Testing a 2-RDM bound against second-order perturbation theory: one C–H σ bond and one Ge=C bond of the molecule [CH2]=[Ge]=[CH2] with its C1–Ge–C3–H6 dihedral at 65°

The molecule C₂H₄Ge (SMILES [CH2]=[Ge]=[CH2], with its heavy atoms numbered from the left), turned about its Ge–C3 bond so that the dihedral C1–Ge–C3–H6 is 65° (from 72°). Bond lengths in Å: Ge–C3 1.85; C3–H7 1.09. We keep 6 electrons in 6 localized RHF/def2-SVP orbitals, and freeze the other 42. Filled in the mean field: 1 = σ(C3–H7), 2 = σ(Ge–C3), 3 = π(Ge–C3). Empty: 4 = π*(Ge–C3), 5 = σ*(Ge–C3), 6 = σ*(C3–H7).

H = Σ h_pq E_pq + ½ Σ (pq|rs)(E_pq E_rs − δ_qr E_ps), where E_pq = a_p†a_q + b_p†b_q, and a and b annihilate up and down electrons. Our bounds are for this finite model, defined by these rounded integrals, with h_pq = h_qp, (pq|rs) = (qp|rs) = (rs|pq) and all others zero. Repulsion integrals under 15 were replaced by their mean field. All energies are in millihartree.
h11 = −2796, h22 = −2718, h33 = −2116, h44 = −1863, h55 = −1877, h66 = −1943, h12 = −154, h13 = 5, h15 = 40, h16 = −283, h23 = 88, h24 = 64, h25 = 372, h26 = −58, h34 = 408, h35 = −18, h36 = 3, h45 = −194, h46 = −25, h56 = 42
(11|11) = 690, (11|22) = 381, (11|33) = 351, (11|44) = 336, (11|55) = 369, (11|66) = 633, (22|22) = 572, (22|33) = 399, (22|44) = 379, (22|55) = 486, (22|66) = 389, (33|33) = 366, (33|44) = 352, (33|55) = 366, (33|66) = 349, (44|44) = 364, (44|55) = 368, (44|66) = 335, (55|55) = 455, (55|66) = 375, (66|66) = 635
(12|12) = 16, (13|13) = 19, (14|14) = 19, (15|15) = 16, (16|16) = 150, (23|23) = 55, (24|24) = 21, (25|25) = 103, (26|26) = 20, (34|34) = 107, (35|35) = 20, (45|45) = 37, (56|56) = 18
(11|12) = 29, (11|23) = −21, (11|25) = −97, (11|26) = 29, (11|34) = −121, (11|36) = −16, (11|45) = 55, (22|15) = −20, (22|16) = 86, (22|23) = −26, (22|24) = −25, (22|25) = −82, (22|34) = −62, (22|35) = 22, (22|36) = 15, (22|45) = 27, (33|16) = 63, (33|23) = −19, (33|25) = −48, (33|34) = −59, (33|45) = 24, (44|16) = 67, (44|25) = −38, (44|34) = −37, (44|45) = 20, (55|15) = −15, (55|16) = 84, (55|23) = −16, (55|24) = −22, (55|25) = −71, (55|34) = −51, (55|45) = 25, (66|12) = 20, (66|23) = −28, (66|25) = −105, (66|26) = 20, (66|34) = −122, (66|45) = 53
(12|26) = 15, (13|14) = −17, (16|25) = −42, (16|34) = −41, (16|45) = 16, (23|25) = 26, (23|34) = 40, (23|45) = 19, (25|34) = 72, (25|45) = −30, (26|56) = −15, (34|45) = −25

To see why a bound on the energy E of the lowest singlet is loose, we weaken the correlation. Let F = Σ ε_p n_p, where ε is the diagonal of the Fock matrix, and replace H by F + λ(H − F). Does the bound get the energy right to second order in λ, and which conditions make it do so? The variational 2-RDM (two-electron reduced density matrix) lower bound, or bootstrap, is a semidefinite program. Its unknowns are the one- and two-body moments (expectation values), and it minimizes ⟨H⟩ under conditions that the true state meets. The moments that it finds, the minimizer, need not be those of any state. They can be taken real, and averaged over spin rotations. We start with the sum rules ⟨N⟩ = 6, ⟨E_pq N⟩ = 6⟨E_pq⟩ and ⟨S²⟩ = 0, and with ⟨O†O⟩ ≥ 0 for every O that removes two electrons (the P condition), adds two (Q) or moves one (G). At each step we try further conditions, shortlist them by their results, and from that list keep the cheapest that gains at least two thirds as much as the best, as λ → 0 when we aim at weak coupling and otherwise at λ = 1.

For orbital 1, say, α1 = a1†a1, β1 = b1†b1, α1′ = 1 − α1, n1 = E11, m1 = 2 − n1, S1 is its spin, and z1, s1 and d1 project on zero, single and double occupation. A configuration lists the number of electrons in each orbital. The upper bound comes from a trial state, here the lowest singlet eigenvector, at −9350.856. Its main configurations, with their weights rounded down, are 222000 93.1%, 220200 4.0%, 211110 0.97%, 022002 0.66%, 202020 0.37%, 212100 0.17%. Numbers are computed in floating point unless they are called proved. Proved bounds are rounded outwards. Unproved energies and gains can be off by 1 in their last digit, as we round them so that they add up. Working uses the printed numbers, an expectation value given without working uses the unrounded moments, and a 0 may be a small number rounded.

The ε_p = h_pp + Σ_i [2(pp|ii) − (pi|pi)], summed over filled i, are −677, −657, −324, 124, 426 and 629. The mean-field determinant has ⟨H⟩ = −9288.
Second-order perturbation theory lowers the energy by λ² times the sum over excitations of a squared matrix element divided by the rise in F. That is 4·72²/1531 ≈ 13.54 for 23→45, 107²/896 ≈ 12.78 for 33→44, 150²/2612 ≈ 8.61 for 11→66, 103²/2166 ≈ 4.90 for 22→55, 4·41²/1754 ≈ 3.83 for 13→46, 4·42²/2389 ≈ 2.95 for 12→56, 21²/1562 ≈ 0.28 for 22→44, 20²/1500 ≈ 0.27 for 33→55 and 0.50 for the rest, which add up to 47.66.

At λ = 1, ½ and ¼, the lowest singlet's energy less the determinant's, divided by λ², is −62.856, −53.215 and −50.136. The gaps that P, Q and G leave, divided by λ², are 2.965, 1.426 and 0.971. Their limit as λ → 0 comes from another semidefinite program, for the first- and second-order changes in the moments, and is 0.725. It isn't zero, so P, Q and G get even the second-order energy wrong.

Step 1. We aim at weak coupling, and look at λ = ¼, with the lowest eigenvector there as the trial state. We show a few of the moments, rounded, in units of 10⁻⁶. We mostly pick ones that differ a lot from the trial state's, or that a test below depends on.
moment | meaning | trial state | minimizer
d4 | π*(Ge–C3) doubly occupied | 1102 | 1174
m1m3 | holes in σ(C3–H7) times holes in π(Ge–C3) | 134 | 579
m2n5 | holes in σ(Ge–C3) times electrons in σ*(Ge–C3) | 1276 | 1435
n4n5 | electrons in π*(Ge–C3) times electrons in σ*(Ge–C3) | 580 | 758
n4n6 | electrons in π*(Ge–C3) times electrons in σ*(C3–H7) | 134 | 580
S3·S4 | spin correlation of π(Ge–C3) and π*(Ge–C3) | −531 | −487
E43² | a pair from π(Ge–C3) to π*(Ge–C3) | −65716 | −67143
Against the trial state, the minimizer changes the terms of H that move no electrons by +0.069. Among the others, it saves most on moving a pair from π(Ge–C3) to π*(Ge–C3) (−0.038), then a pair from σ(Ge–C3) to σ*(Ge–C3) (−0.037), then a pair from σ(Ge–C3) to σ*(C3–H7) (−0.031).
With K = n4 + n5 + n6 electrons excited, ⟨K(K − 1)⟩/⟨K⟩ would be 1 for double excitations alone. It is 1.00 in the trial state and 1.46 in the minimizer, whose excitations come in larger bunches.

To leading order, a double excitation's probability is the square of its amplitude, the moment that moves two electrons from given filled to given empty spin orbitals. So the sum of those squares, divided by half the number of excited electrons, should be at most 1 to that order. It is 0.998 in the trial state and 1.019 in the minimizer, which gets more amplitude than it pays for in excited electrons.

To find the numbered tests, we scan thousands of simple inequalities at the minimizer, and pick a few that it breaks, favouring short ones with a large estimated gain.

(1) The spin of π(Ge–C3) can couple to π*(Ge–C3) only while that holds one electron, and S3·S4 is −¾ in a singlet and ¼ in a triplet. So S3·S4 ≥ −¾ s4.
⟨¾ s4 + S3·S4⟩ = ¾(628) + (−487) = −16, which is impossible. The trial state gives 0.8.

Erdahl's T2 condition is ⟨O†O + OO†⟩ ≥ 0 for any sum O of products of a creator followed by two annihilators. The three-body terms cancel.
(2) This tests the amplitude for moving two electrons from π(Ge–C3) and π*(Ge–C3) to σ(Ge–C3) and σ*(Ge–C3) with the T2 operators u = b4†a2a5 and v = b5†a3a5, writing (u,v) for ⟨u†v + vu†⟩.
(u,u) = ⟨α2β4′α5 + α2′β4α5′⟩ = ⟨α5 + α2′β4 − α2′α5 − β4α5⟩ = 510 + 194 − 508 − 189 = 7
(v,v) = ⟨α3α5β5′ + α3′α5′β5⟩ = ⟨α5 − α3′α5 + α3′β5 − α5β5⟩ = 510 − 194 + 189 − 203 = 302
(u,v) = ⟨−a2†b5†b4a3⟩ = 133
For O = 3u − v, (O,O) = 9(7) + 302 − 6(133) = −433, which is impossible. The trial state gives 86.

T1 is like T2, but for products of three annihilators. T2′ extends T2 by letting each of its two squares add its own single annihilators, on any of the same orbitals, to O. Braces limit O to some orbitals. Three sets in braces give the orbitals for each of O's three factors. Doublet or quartet limits O to that spin.
A condition's cost is its number of Lagrange multipliers: one for an equation or inequality, and r(r + 1)/2 for each spin block with r rows, which makes 2034 for P, Q and G.
Several candidates are chosen in advance, with each factor on all the filled or all the empty orbitals. They include two blocks of T2′ that we already expect, together, to get the second order right. To search for good orbitals for another condition, we estimate the gains of many choices at the λ that we look at, solve with up to three of the most promising, and list the best at that λ. Other candidates may just take the orbitals of a numbered test. In all we solve with 19 conditions, and list 13.
condition | cost | gap/λ² at 1 | at ½ | at ¼ | as λ → 0
(1) alone | 1 | 2.965 | 1.419 | 0.942 | 0.684
T2 on {4,5}†{5}{2,3} | 46 | 2.960 | 1.355 | 0.913 | 0.686
quartet T1 | 210 | 2.791 | 1.385 | 0.950 | 0.724
T1 on {1,2,3}{1,2,3}{4,5,6} | 423 | 2.354 | 0.689 | 0.291 | 0.163
T2 on {4,5,6}†{1,2,3}{1,2,3} | 423 | 2.965 | 1.426 | 0.971 | 0.725
T2′ on {2,3,5} | 606 | 2.849 | 1.092 | 0.675 | 0.489
T2′ on {1,2,3}†{4,5,6}{4,5,6} | 825 | 2.646 | 0.969 | 0.481 | 0.178
T2′ on {4,5,6}†{1,2,3}{1,2,3} | 825 | 2.698 | 1.048 | 0.576 | 0.260
T1 on {1,2,4,5,6} | 875 | 2.098 | 0.654 | 0.317 | 0.207
doublet T2 on {2,3,4,5,6}†{3,5}{2,3,6} | 1540 | 2.652 | 1.011 | 0.645 | 0.484
T2′ on {1,2,3}†{4,5,6}{4,5,6} plus T2′ on {4,5,6}†{1,2,3}{1,2,3} | 1650 | 2.583 | 0.884 | 0.363 | 0.000
T2 on {1,2,3}†{1,2,3}{4,5,6} | 1863 | 2.461 | 0.888 | 0.499 | 0.358
doublet T1 | 2485 | 0.961 | 0.273 | 0.105 | 0.049
The cheapest that gets the second order right, to these digits, is T2′ on {1,2,3}†{4,5,6}{4,5,6} plus T2′ on {4,5,6}†{1,2,3}{1,2,3}. We keep T1 on {1,2,3}{1,2,3}{4,5,6}.

Step 2. We aim at weak coupling, and look at λ = ¼, with the lowest eigenvector there as the trial state. The unit is now 10⁻⁷.
moment | meaning | trial state | minimizer
d4 | π*(Ge–C3) doubly occupied | 11022 | 11181
z2 | σ(Ge–C3) empty | 1707 | 1777
S2·S4 | spin correlation of σ(Ge–C3) and π*(Ge–C3) | 23 | 192
S4·S5 | spin correlation of π*(Ge–C3) and σ*(Ge–C3) | −30 | −193
E52² | a pair from σ(Ge–C3) to σ*(Ge–C3) | −249190 | −253699

The ratio of squared amplitudes to excited pairs is now 1.001.

(3) X = β2′ + α5 − α2′ takes integer values, so X(X − 1) ≥ 0.
⟨½X(X − 1)⟩ = ⟨α2′ − α2′β2′ − α2′α5 + β2′α5⟩ = 4929 − 1777 − 4907 + 1703 = −52, which is impossible. The trial state gives 6.1.

(4) This tests the amplitude for moving an electron from π(Ge–C3) to π*(Ge–C3) with the T2 operators u = b4†a3a4, v = b6†a4a6 and w = b3†a3a5.
(u,u) = ⟨α3α4β4′ + α3′α4′β4⟩ = ⟨α4 − α3′α4 + α3′β4 − α4β4⟩ = 14611 − 14494 + 11013 − 11181 = −51, which is already impossible
(v,v) = ⟨α4α6β6′ + α4′α6′β6⟩ = ⟨β6 + α4α6 − α4β6 − α6β6⟩ = 3577 + 469 − 437 − 2511 = 1098
(w,w) = ⟨α3β3′α5 + α3′β3α5′⟩ = ⟨α3′ − α3′β3′ − α3′α5 + β3′α5⟩ = 14725 − 11160 − 1678 + 1758 = 3645
(u,v) = ⟨a6†b4†b6a3⟩ = −257
(u,w) = ⟨−a5†b4†b3a4⟩ = −472
(v,w) = 0
For O = 12u + 2v + w, (O,O) = 144(−51) + 4(1098) + 3645 + 48(−257) + 24(−472) + 4(0) = −22971, which is impossible. The trial state gives 5655.

We solve with 12 conditions, and list 9.
condition | cost | gap/λ² at 1 | at ½ | at ¼ | as λ → 0
(3) alone | 1 | 2.354 | 0.689 | 0.282 | 0.139
quartet T1 | 210 | 2.215 | 0.666 | 0.287 | 0.163
T2′ on {2,4,5} | 606 | 2.193 | 0.602 | 0.254 | 0.133
T2 on {3,4,5}†{3,4}{2,3,5} | 681 | 1.862 | 0.511 | 0.208 | 0.094
T2′ on {4,5,6}†{1,2,3}{1,2,3} | 825 | 2.269 | 0.654 | 0.245 | 0.073
T2′ on {1,2,3}†{4,5,6}{4,5,6} | 825 | 2.243 | 0.617 | 0.217 | 0.043
T2′ on {1,2,3}†{4,5,6}{4,5,6} plus T2′ on {4,5,6}†{1,2,3}{1,2,3} | 1650 | 2.217 | 0.609 | 0.205 | 0.000
T2 on {3,4,5,6} | 2380 | 2.143 | 0.590 | 0.238 | 0.128
T2′ on {2,3,4,5}†{2,3,4}{3,4,5} | 2380 | 1.647 | 0.460 | 0.186 | 0.078
The cheapest that gets the second order right, to these digits, is T2′ on {1,2,3}†{4,5,6}{4,5,6} plus T2′ on {4,5,6}†{1,2,3}{1,2,3}. We keep T2′ on {1,2,3}†{4,5,6}{4,5,6}.

Step 3. We aim at full strength, and look at λ = 1. The unit is now 10⁻⁴.
moment | meaning | trial state | minimizer
d4 | π*(Ge–C3) doubly occupied | 414 | 441
m1n4 | holes in σ(C3–H7) times electrons in π*(Ge–C3) | 42 | 103
m3n6 | holes in π(Ge–C3) times electrons in σ*(C3–H7) | 35 | 97
E41E13 | electrons from σ(C3–H7) to π*(Ge–C3) and from π(Ge–C3) to σ(C3–H7) | 4 | 56
E52E43 | electrons from σ(Ge–C3) to σ*(Ge–C3) and from π(Ge–C3) to π*(Ge–C3) | −1956 | −2047
Against the trial state, the minimizer changes the terms of H that move no electrons by +4.38. Among the others, it saves most on moving two electrons from σ(Ge–C3) and π(Ge–C3) to π*(Ge–C3) and σ*(Ge–C3) (−1.32), then a pair from σ(Ge–C3) to σ*(Ge–C3) (−1.29), then a pair from π(Ge–C3) to π*(Ge–C3) (−0.69).
⟨K(K − 1)⟩/⟨K⟩ is 1.29, against 1.04 in the trial state.

(5) This tests the amplitude for moving an electron from π(Ge–C3) to σ*(Ge–C3) with the T2 operators u = b4†a3a4, v = b1†a1a4 and w = b3†a3a5.
(u,u) = ⟨α3α4β4′ + α3′α4′β4⟩ = ⟨α4 − α3′α4 + α3′β4 − α4β4⟩ = 504 − 491 + 438 − 441 = 10
(v,v) = ⟨α1β1′α4 + α1′β1α4′⟩ = ⟨α1′ − α1′β1′ − α1′α4 + β1′α4⟩ = 96 − 81 − 26 + 25 = 14
(w,w) = ⟨α3β3′α5 + α3′β3α5′⟩ = ⟨α3′ − α3′β3′ − α3′α5 + β3′α5⟩ = 502 − 439 − 52 + 56 = 67
(u,v) = ⟨−a1†b4†b1a3⟩ = −16
(u,w) = ⟨−a5†b4†b3a4⟩ = −40
(v,w) = 0
For O = 2u + v + w, (O,O) = 4(10) + 14 + 67 + 4(−16) + 4(−40) + 2(0) = −103, which is impossible. The trial state gives 42.

We can ask that a few orbitals have a positive reduced density matrix, with only the electron numbers and spins that the other orbitals can complete. Its higher moments are new unknowns, shared with any other condition on those orbitals.
We solve with 8 conditions, and list 7.
condition | cost | gap/λ² at 1 | at ½ | at ¼ | as λ → 0
(5) with any coefficients | 6 | 2.108 | 0.566 | 0.204 | 0.043
T2′ on {4,5,6}†{1,2,3}{1,2,3} | 825 | 2.217 | 0.609 | 0.205 | 0.000
density matrix of {2,3,4,5} | 860 | 1.467 | 0.348 | 0.107 | 0.020
T2 on {4,5,6}†{1,2,3}{4,5,6} | 1863 | 2.139 | 0.569 | 0.205 | 0.039
T2 on {1,2,3}†{1,2,3}{4,5,6} | 1863 | 2.208 | 0.603 | 0.212 | 0.043
doublet T1 | 2485 | 0.923 | 0.241 | 0.084 | 0.022
all of T1 | 2695 | 0.907 | 0.241 | 0.084 | 0.022
The cheapest that gets the second order right, to these digits, is T2′ on {4,5,6}†{1,2,3}{1,2,3}. We keep doublet T1.

In one more step we find no promising test that differs much from the earlier ones. We solve with 8 conditions, but the one that we would keep narrows the gap at λ = 1 by only 10%. We stop without it.

At λ = 1 the gap is now 0.923, and the error in the second-order energy has gone from 0.725 to 0.022. Leaving out each addition in turn would lose 0.000, 0.038 and 1.320 at λ = 1. For comparison, P, Q and G would leave 0.954 with all of T1 at a cost of 2695, or 0.118 with all of T2′ at a cost of 30201.

For the conditions that we kept, the Lagrange multipliers write H as a constant plus terms with nonnegative expectation values (a sum-of-squares certificate, too long to print). Rounding them and the trial state, checking in exact arithmetic and rounding the result outwards proves −9351.780 ≤ E ≤ −9350.856.
Evaluating the certificate in the trial state shows where the remaining gap is, rounded so as to add up: 0.018 in P, 0.079 in Q, 0.581 in G, 0.056 in T2′ on {1,2,3}†{4,5,6}{4,5,6} and 0.189 in doublet T1. The other condition has under 0.001.